A random-field ferromagnet on the Shastry–Sutherland lattice, repeating every 16 sites

The infinite Shastry–Sutherland lattice has sites (1,−2), (−2,−1), (2,1), (−1,2), repeated with periods (6,0) and (0,6), with metric R² = x² + y². Spins σ = ±1 have H = −Σ J σσ′ − Σ η σ, with bonds on the pairs at R² = 8 and those at 10. The couplings have periods (12,0) and (0,12). A cell's sites are a (1,−2), b (7,−2), c (−2,−1), d (4,−1), e (2,1), f (8,1), g (−1,2), h (5,2), i (1,4), j (7,4), k (−2,5), l (4,5), m (2,7), n (8,7), o (−1,8), p (5,8). Two letters name a bond, which may cross into the next cell. Unless listed, J = 1 and η = 0.

Sample 1: η = −1 on c, p; η = −2 on n; η = 3 on i; η = −4 on l; η = −5 on b; η = 5 on k.
Sample 2: η = −1 on i; η = −3 on j; η = 5 on k, o.
Sample 3: η = −2 on k; η = −3 on c; η = 3 on h; η = −4 on m, p; η = −5 on b; η = 5 on a, n.
Sample 4: η = −2 on i; η = −3 on b, h; η = 3 on k; η = 4 on a, e, m; η = −5 on c, o; η = 5 on g, l.

Bound each sample's ground-state energy per cell, E₀, over all configurations of the infinite lattice.

Per cell, E = −S + 2W, where S is the sum of the strengths |J| and |η|, and W is that sum over the broken (positive) terms. A path of bonds between opposite fields, written [a…b], must break a bond or an end's field. If such paths are weighted so that those through each term add to at most its strength, their total weight is at most W. Those tried here repeat no letter and have at most 6 terms.

Sample 1 has S = 61. Its shortest candidates have 3 terms ([il], [kn]), and the best weights give W ≥ 2. Breaking il, kn in every cell would pay for these, but gives [cok] no break. Allowing up to 4, 5 terms (15, 68 candidates) gives 6, 8.
The certificate puts weight 1 on [kn], [cgi], [imp], [kjl], [kon], [kil], [bfgk], [bdei]. So E₀ ≥ −61 + 2·8 = −45.
Setting σ = +1 only on k breaks gk, ik, jk, kn, ko, i (a single letter is a field), so W = 8 and E₀ = −45. The shortest paths proved 25% of W.

Sample 2 has S = 54. Its shortest candidates have 3 terms ([ik], [jk]), and the best weights give W ≥ 2. Breaking ik, jk in every cell would pay for these, but gives [igk] no break. Allowing up to 4, 5 terms (8, 24 candidates) gives 3, 4.
The certificate puts weight 1 on [ik], [jk], [jnk], [jfgk]. So E₀ ≥ −54 + 2·4 = −46.
Setting σ = +1 on the whole cell breaks i, j, so W = 4 and E₀ = −46. The shortest paths proved 50% of W.

Sample 3 has S = 71. Its shortest candidates have 3 terms ([ac], [am], [bn], [kn], [np]), and the best weights give W ≥ 5. Breaking ac, am, bn, kn, np in every cell would pay for these, but gives [aoc] no break. Allowing up to 4, 5 terms (27, 103 candidates) gives 12, 13.
The certificate puts weight 1 on [am], [ac], [bn], [kn], [np], [aoc], [adb], [cfh], [hlm], [hdp], [kjn], [mon], [aeim]. So E₀ ≥ −71 + 2·13 = −45.
Setting σ = −1 on the whole cell breaks a, h, n, so W = 13 and E₀ = −45. The shortest paths proved 38% of W. A ground state can break terms with spare strength only at zero density, and here these are bc, bf, bp, cg, de, eg, eh, fg, fj, gi, gk, hj, ik, il, jl, ko, lp, mp, b, p.

Sample 4 has S = 83. Its shortest candidates have 3 terms ([ac], [ao], [cg], [eh], [ei], [gi], [hl], [ik], [il], [im], [ko], [mo]), and the best weights give W ≥ 9. Breaking ac, ao, cg, eh, hl, ko, mo, i in every cell would pay for these, but gives [adh] no break. Allowing up to 4, 5 terms (52, 192 candidates) gives 14, 16.
The certificate puts weight 1 on [ao], [ac], [cg], [ei], [eh], [hl], [ik], [ko], [mo], [adb], [bpm], [bnk], [edh], [cfjl], [cbfg], [lpno]. So E₀ ≥ −83 + 2·16 = −51.
Setting σ = −1 only on b, c, o breaks ac, ao, bd, bf, bn, bp, cf, cg, ko, mo, no, h, i, so W = 16 and E₀ = −51. The shortest paths proved 56% of W. Strength is spare on ae, am, co, dp, eg, fh, gi, gk, hj, il, im, jk, jn, lm, a, c, e, g, l, m, o.

All this took 0.2 s, with the cell's paths already listed.